5 fermions (4 up, 1 down) with linear and harmonic forces in 2D

In the 2D continuum (ħ = 1), 5 fermions (4 up, 1 down) have H = Σ pᵢ²/2 + Σ (rᵢⱼ + rᵢⱼ²/10), with 10 pairs. Bound the lowest energy E at zero total momentum.

Final and intermediate bounds are rounded outwards (lower ones down, upper ones up), with their coefficients rounded in the safe direction. Gaps come from the printed numbers.

1. Hall and Post's identity. At zero total momentum Σ pᵢ² = Σ (pᵢ − pⱼ)²/5, so H is 2/5 of a sum over pairs of h = −∇² + 5r/2 + r²/4. Total spin at least 3/2 makes at least 3·5·3/8 + 15/8 = 15/2 of the 10 pairs triplets on average, and those are odd in r. Odd levels lie higher, so that least number is the worst case.

2. A Coulomb envelope. Positive powers of r are convex in 1/r, so they lie above their tangents, and −∇² − g/r ≥ −g²/(2ℓ + 1)² at angular momentum ℓ.
Touching at r = 0.56, h ≥ −∇² + 3.0352 − 0.871808/r ≥ 3.0352 − 0.871808²/1 ≥ 2.2751 for even pairs.
Touching at r = 1.14, h ≥ −∇² + 6.6747 − 3.989772/r ≥ 6.6747 − 3.989772²/9 ≥ 4.9060 for odd pairs.
So E ≥ 2.2751 + 3·4.9060 ≥ 16.993.

3. Local energies. If φu > 0 and Q = r(h − ε)(φu)/φ ≥ 0, then h ≥ ε at that angular momentum, by Barta's inequality. The polynomial u is the series solution of Q = 0, cut off and rounded down.
Even pairs are lowest at ℓ = 0.
ε = 3.15, φ = exp(−1.2r − 0.2r²): Q = −ru″ − (1 − 2.4r − 0.8r²)u′ + (1.2 − 3.79r + 1.54r² + 0.09r³)u.
Then u = 1 + 1.2r gives Q ≥ 0.53r − 2.05r² + 1.93r³ + 0.108r⁴ ≥ r(r − 0.5094)²(2.0400 + 0.108r), term by term.
ε = 3.35, φ = exp(−1.8r − 0.2r²): Q = −ru″ − (1 − 3.6r − 0.8r²)u′ + (1.8 − 5.79r + 1.06r² + 0.09r³)u.
Then u = 1 + 1.8r + 0.98r² gives Q ≥ 0.01r + 0.898r² − 2.11r³ + 1.20r⁴ + 0.0882r⁵ ≥ r²(r − 0.81)²(1.34 + 0.0882r), term by term.
ε = 3.394, φ = exp(−2.2r − 0.2r²): Q = −ru″ − (1 − 4.4r − 0.8r²)u′ + (2.2 − 7.434r + 0.74r² + 0.09r³)u.
Then u = 1 + 2.2r + 1.77r² + 0.623r³ gives Q ≥ 0.006r + 0.0082r² + 0.9860r³ − 1.629r⁴ + 0.6203r⁵ + 0.05607r⁶ ≥ r³(r − 1.14)²(0.7481 + 0.05607r), term by term.
Odd pairs are lowest at ℓ = 1.
ε = 5.54, φ = r·exp(−1.3r − 0.2r²): Q = −ru″ − (3 − 2.6r − 0.8r²)u′ + (3.9 − 5.63r + 1.46r² + 0.09r³)u.
Then u = 1 + 1.3r gives Q ≥ 2.82r − 4.82r² + 1.98r³ + 0.117r⁴ ≥ r(r − 1.11)²(2.239 + 0.117r), term by term.
ε = 5.69, φ = r·exp(−1.7r − 0.2r²): Q = −ru″ − (3 − 3.4r − 0.8r²)u′ + (5.1 − 6.98r + 1.14r² + 0.09r³)u.
Then u = 1 + 1.7r + 0.933r² gives Q ≥ 0.006r + 1.736r² − 2.992r³ + 1.216r⁴ + 0.08397r⁵ ≥ r²(r − 1.11)²(1.402 + 0.08397r), term by term.
ε = 5.76, φ = r·exp(−2.1r − 0.2r²): Q = −ru″ − (3 − 4.2r − 0.8r²)u′ + (6.3 − 8.57r + 0.82r² + 0.09r³)u.
Then u = 1 + 2.1r + 1.68r² + 0.613r³ gives Q ≥ 0.04r + 0.004r² + 1.688r³ − 2.216r⁴ + 0.6538r⁵ + 0.05517r⁶ ≥ r³(r − 1.44)²(0.8126 + 0.05517r), term by term.
The first polynomials give E ≥ 3.15 + 3·5.54 = 19.77, and the last E ≥ 3.394 + 3·5.76 = 20.674.

4. A trial state. Fill the unit oscillator's orbitals, labelled by right and left circular quanta: (0,0) (1,0) (0,1) (1,1) for spin up; (0,0) for spin down. The pair distribution follows from the form factors ⟨a|e^(ik·r)|b⟩, quoted without e^(−x/2), where x = k²/2. Each mode contributes the Laguerre polynomial Lₙ(y) on the diagonal, and the squared modulus (m!/n!)y^(n−m)[Lₘ^(n−m)(y)]² between m < n quanta, with y = x/2. The squared form factors between different orbitals are x/2 for (0,0)(1,0), (0,0)(0,1); x²/4 for (0,0)(1,1), (1,0)(0,1); x/2 − x²/2 + x³/8 for (1,0)(1,1), (0,1)(1,1).
The diagonal form factors sum to 5 − 2x + x²/4, whose square is 25 − 20x + 13x²/2 − x³ + x⁴/16.
Exchange removes the sum of all squared moduli, 4 + x² + x⁴/16 (spin up) and 1 (spin down).
Halving the rest, Σ⟨e^(ik·rᵢⱼ)⟩ = (10 − 10x + 11x²/4 − x³/2)e^(−x). By Fourier transformation, xʲe^(−x) adds to ⟨rˢ⟩ the Gaussian's value times (−s/2)(1 − s/2)…(j − 1 − s/2).
In Σ⟨rᵢⱼ⟩ the powers of x count as 1, −1/2, −1/4, −3/8 times √(π/2), which gives (10 + 5 − 11/16 + 3/16)·√(π/2) ≤ 18.174.
In Σ⟨rᵢⱼ²⟩ the powers of x count as 1, −1, 0, 0 times 2, which gives (10 + 10)·2 = 40.
No particle can lose a quantum, so the centre of mass is in its ground state, and the relative motion has the oscillator energy 4 + 4 = 8, half of it kinetic.

5. The upper bound. Stretching that state by t gives ⟨H⟩ ≤ 4/t² + 18.174t + 4t². At t = 0.7, E ≤ 22.846.

Result: 20.674 ≤ E ≤ 22.846. Relative to the trial state's kinetic energy, 4/0.7² ≈ 8.16, the gaps are 71.7% (Coulomb envelope), 37.7% (first polynomial) and 26.6% (last polynomial). The pair's numerical solution, which guided each ε, would give 20.855 (uncertified).

Second case. 5 fermions (4 up, 1 down) have H = Σ pᵢ²/2 + Σ (rᵢⱼ + rᵢⱼ²), with 10 pairs.

1. Hall and Post's identity. At zero total momentum Σ pᵢ² = Σ (pᵢ − pⱼ)²/5, so H is 2/5 of a sum over pairs of h = −∇² + 5r/2 + 5r²/2. Total spin at least 3/2 makes at least 3·5·3/8 + 15/8 = 15/2 of the 10 pairs triplets on average, and those are odd in r.

2. A Coulomb envelope.
Touching at r = 0.47, h ≥ −∇² + 4.00675 − 1.071365/r ≥ 4.00675 − 1.071365²/1 ≥ 2.858 for even pairs.
Touching at r = 0.87, h ≥ −∇² + 10.02675 − 5.184765/r ≥ 10.02675 − 5.184765²/9 ≥ 7.039 for odd pairs.
So E ≥ 2.858 + 3·7.039 ≥ 23.97.

3. Local energies.
Even pairs are lowest at ℓ = 0.
ε = 4.62, φ = exp(−1.1r − 0.63r²): Q = −ru″ − (1 − 2.2r − 2.52r²)u′ + (1.1 − 3.31r − 0.272r² + 0.9124r³)u.
Then u = 1 + 1.1r gives Q ≥ 0.32r − 1.15r² + 0.613r³ + r⁴ ≥ r(r − 0.45)²(1.51 + r), term by term.
ε = 4.76, φ = exp(−1.6r − 0.63r²): Q = −ru″ − (1 − 3.2r − 2.52r²)u′ + (1.6 − 4.8r − 1.532r² + 0.9124r³)u.
Then u = 1 + 1.6r + 0.72r² gives Q ≥ 0.58r² − 1.37r³ + 0.356r⁴ + 0.656r⁵ ≥ r²(r − 0.68)²(1.24 + 0.656r), term by term.
ε = 4.794, φ = exp(−2r − 0.63r²): Q = −ru″ − (1 − 4r − 2.52r²)u′ + (2 − 6.274r − 2.54r² + 0.9124r³)u.
Then u = 1 + 2r + 1.431r² + 0.4735r³ gives Q ≥ 0.002r + 0.0005r² + 0.69554r³ − 1.2011r⁴ + 0.10295r⁵ + 0.43202r⁶ ≥ r³(r − 0.89)²(0.871 + 0.43202r), term by term.
Odd pairs are lowest at ℓ = 1.
ε = 8.58, φ = r·exp(−1.1r − 0.63r²): Q = −ru″ − (3 − 2.2r − 2.52r²)u′ + (3.3 − 4.75r − 0.272r² + 0.9124r³)u.
Then u = 1 + 1.1r gives Q ≥ 1.3r − 2.73r² + 0.613r³ + r⁴ ≥ r(r − 0.772)²(2.157 + r), term by term.
ε = 8.75, φ = r·exp(−1.6r − 0.63r²): Q = −ru″ − (3 − 3.2r − 2.52r²)u′ + (4.8 − 6.27r − 1.532r² + 0.9124r³)u.
Then u = 1 + 1.6r + 0.816r² gives Q ≥ 0.002r + 1.607r² − 2.543r³ + 0.2097r⁴ + 0.7445r⁵ ≥ r²(r − 0.978)²(1.665 + 0.7445r), term by term.
ε = 8.79, φ = r·exp(−2r − 0.63r²): Q = −ru″ − (3 − 4r − 2.52r²)u′ + (6 − 7.75r − 2.54r² + 0.9124r³)u.
Then u = 1 + 2r + 1.53r² + 0.561r³ gives Q ≥ 0.01r + 0.005r² + 1.784r³ − 2.168r⁴ − 0.02897r⁵ + 0.5118r⁶ ≥ r³(r − 1.21)²(1.209 + 0.5118r), term by term.
The first polynomials give E ≥ 4.62 + 3·8.58 = 30.36, and the last E ≥ 4.794 + 3·8.79 ≥ 31.16.

4. A trial state. As in the last case.

5. The upper bound. Stretching that state by t gives ⟨H⟩ ≤ 4/t² + 18.174t + 40t². At t = 0.51, E ≤ 35.06.

Result: 31.16 ≤ E ≤ 35.06. Relative to the trial state's kinetic energy, 4/0.51² ≈ 15.4, the gaps are 72.0% (Coulomb envelope), 30.5% (first polynomial) and 25.3% (last polynomial). The pair's numerical solution would give 31.33 (uncertified).